Counting the levels of ClC²²⁺ under −8 at R = 2

An electron in ℝ³ has H = −½Δ − 17/r_A − 6/r_B in atomic units, with A and B fixed 2 apart. How many states, not counting spin, lie below E = −8?

Intervals for energies are rounded outwards (lower ends down, upper ends up). The percentage comes from the printed numbers.

The united atom, of charge 23, has n < 23/4 there, or 1 + 4 + 9 + 16 + 25 = 55 states. The classical phase space holds 51.8. None of this is a proof.

With ξ = (r_A+r_B)/2, η = (r_B−r_A)/2 and axial angular momentum ±m, 2r_Ar_B(H + 8) splits into
X = −∂(ξ²−1)∂ + m²/(ξ²−1) + 16(ξ²−1) − 46ξ and Y = −∂(1−η²)∂ + m²/(1−η²) + 16(1−η²) − 22η.
Its positive prefactor keeps the number of negative directions, so each pair of eigenvalues with αᵢ + βⱼ < 0 is one level under −8, whose united-atom name has l = j+m and n = i+l+1. On Laguerre and Legendre series X and Y are diagonal plus squares. Dropping all squares gives αᵢ ≥ 8(2i+m+1) − m²/4 − 73.3125 and βⱼ ≥ l(l+1) − 22. Keeping the squares among the first N and L coefficients raises these floors, and setting the other coefficients to zero gives ceilings. That brackets the number of levels at each m:
N | L | m=0 | m=1 | m=2 | m=3 | m=4 | m≥5 | states | time
0 | 0 | 0–38 | 0–29 | 0–21 | 0–13 | 0–8 | 0–4 | 0–188 | 1 ms
2 | 3 | 6–33 | 5–24 | 4–15 | 2–8 | 1 | 0 | 30–129 | 7 ms
3 | 5 | 11–25 | 8–16 | 5–8 | 3 | 1 | 0 | 45–81 | 9 ms
4 | 7 | 15–18 | 10–11 | 5 | 3 | 1 | 0 | 53–58 | 10 ms
5 | 9 | 15 | 10 | 5 | 3 | 1 | 0 | 53 | 10 ms

Here are the eigenvalues, each certified to a unit in its last place, and the last β with which each α has a negative sum. All of them grow with m, so the first empty m ends the list.
m = 0: α = −45.4, −35.8, −21.5, −3.7, 17.0, …; β = −12.4, 5.3, 18.9, 24.9, 30.8, 40.0, 51.4, …. −45.4 pairs up to 40.0 (1sσ to 6hσ); −35.8 pairs up to 30.8 (2sσ to 6gσ); −21.5 pairs up to 18.9 (3sσ to 5dσ); −3.7 pairs up to −12.4 (4sσ).
m = 1: α = −42.64, −29.85, −13.53, 5.85, …; β = −2.67, 13.27, 24.37, 31.13, 40.12, 51.56, …. −42.64 pairs up to 40.12 (2pπ to 6hπ); −29.85 pairs up to 24.37 (3pπ to 5fπ); −13.53 pairs up to 13.27 (4pπ, 5dπ).
m = 2: α = −39.1, −23.9, −5.7, …; β = 7.3, 21.6, 31.5, 40.5, …. −39.1 pairs up to 31.5 (3dδ to 5gδ); −23.9 pairs up to 21.6 (4dδ, 5fδ).
m = 3: α = −35.10, −17.85, 2.01, …; β = 17.75, 30.66, 41.09, …. −35.10 pairs up to 30.66 (4fφ, 5gφ); −17.85 pairs up to 17.75 (5fφ).
m = 4: α = −30.8, −11.7, …; β = 28.8, 41.3, …. −30.8 pairs up to 28.8 (5gγ).
m = 5: α = −26.1, …; β = 40.8, …. No sum is negative.
That makes exactly 15 + 2×(10 + 5 + 3 + 1) = 53 states.

Compared with the united atom, 6hπ, 6hσ and 6gσ have sunk below −8 while 5sσ, 5pσ, 5pπ and 5dδ have risen above −8. The last level in is 5fφ, in [−8.017, −8.016], and the first out is 5pσ, in [−7.772, −7.771]. Phase space was 2.3% too low.

At R = 1, X's last terms become 4(ξ²−1) − 23ξ, and Y's 4(1−η²) − 11η.
m = 0: α = −31.8, −24.0, −16.9, −7.1, 5.2, 19.5, …; β = −5.6, 4.2, 10.4, 15.3, 22.7, 32.5, …. −31.8 pairs up to 22.7 (1sσ to 5gσ); −24.0 pairs up to 22.7 (2sσ to 6gσ); −16.9 pairs up to 15.3 (3sσ to 6fσ); −7.1 pairs up to 4.2 (4sσ, 5pσ); 5.2 pairs up to −5.6 (5sσ).
m = 1: α = −31.5, −22.4, −13.1, −1.8, 11.7, …; β = 0.2, 8.6, 15.1, 22.7, 32.5, …. −31.5 pairs up to 22.7 (2pπ to 5gπ); −22.4 pairs up to 15.1 (3pπ to 5fπ); −13.1 pairs up to 8.6 (4pπ, 5dπ); −1.8 pairs up to 0.2 (5pπ).
m = 2: α = −30.8, −20.4, −9.4, 3.3, …; β = 6.5, 14.6, 22.7, 32.6, …. −30.8 pairs up to 22.7 (3dδ to 5gδ); −20.4 pairs up to 14.6 (4dδ, 5fδ); −9.4 pairs up to 6.5 (5dδ).
m = 3: α = −29.7, −18.2, −5.7, …; β = 13.7, 22.7, 32.7, …. −29.7 pairs up to 22.7 (4fφ, 5gφ); −18.2 pairs up to 13.7 (5fφ).
m = 4: α = −28.4, −15.7, …; β = 22.4, 32.8, …. −28.4 pairs up to 22.4 (5gγ).
m = 5: α = −26.9, …; β = 32.9, …. No sum is negative.
That makes exactly 17 + 2×(10 + 6 + 3 + 1) = 57 states. From R = 2, the list gains 5dδ, 5pπ, 5pσ, 5sσ and 6fσ but loses 6hπ and 6hσ.

At R = 4, X's last terms become 64(ξ²−1) − 92ξ, and Y's 64(1−η²) − 44η.
m = 0: α = −81.7, −57.3, −27.9, 5.5, 42.2, …; β = −26.3, 7.3, 36.8, 55.6, 61.0, 72.9, 80.8, 93.5, …. −81.7 pairs up to 80.8 (1sσ to 7iσ); −57.3 pairs up to 55.6 (2sσ to 5fσ); −27.9 pairs up to 7.3 (3sσ, 4pσ); 5.5 pairs up to −26.3 (4sσ).
m = 1: α = −70.8, −43.7, −12.2, 23.0, …; β = −8.6, 23.1, 50.3, 66.3, 71.1, …. −70.8 pairs up to 66.3 (2pπ to 5gπ); −43.7 pairs up to 23.1 (3pπ, 4dπ); −12.2 pairs up to −8.6 (4pπ).
m = 2: α = −59.6, −30.0, 3.5, …; β = 9.3, 39.0, 63.5, …. −59.6 pairs up to 39.0 (3dδ, 4fδ); −30.0 pairs up to 9.3 (4dδ).
m = 3: α = −48.1, −16.2, …; β = 27.3, 54.9, …. −48.1 pairs up to 27.3 (4fφ).
m = 4: α = −36.3, …; β = 45.5, …. No sum is negative.
That makes exactly 14 + 2×(7 + 3 + 1) = 36 states. From R = 2, the list gains 7iσ but loses 5gγ, 5gφ, 5gδ, 5fφ, 5fδ, 5fπ, 5dπ, 5dσ, 6hπ and 6gσ.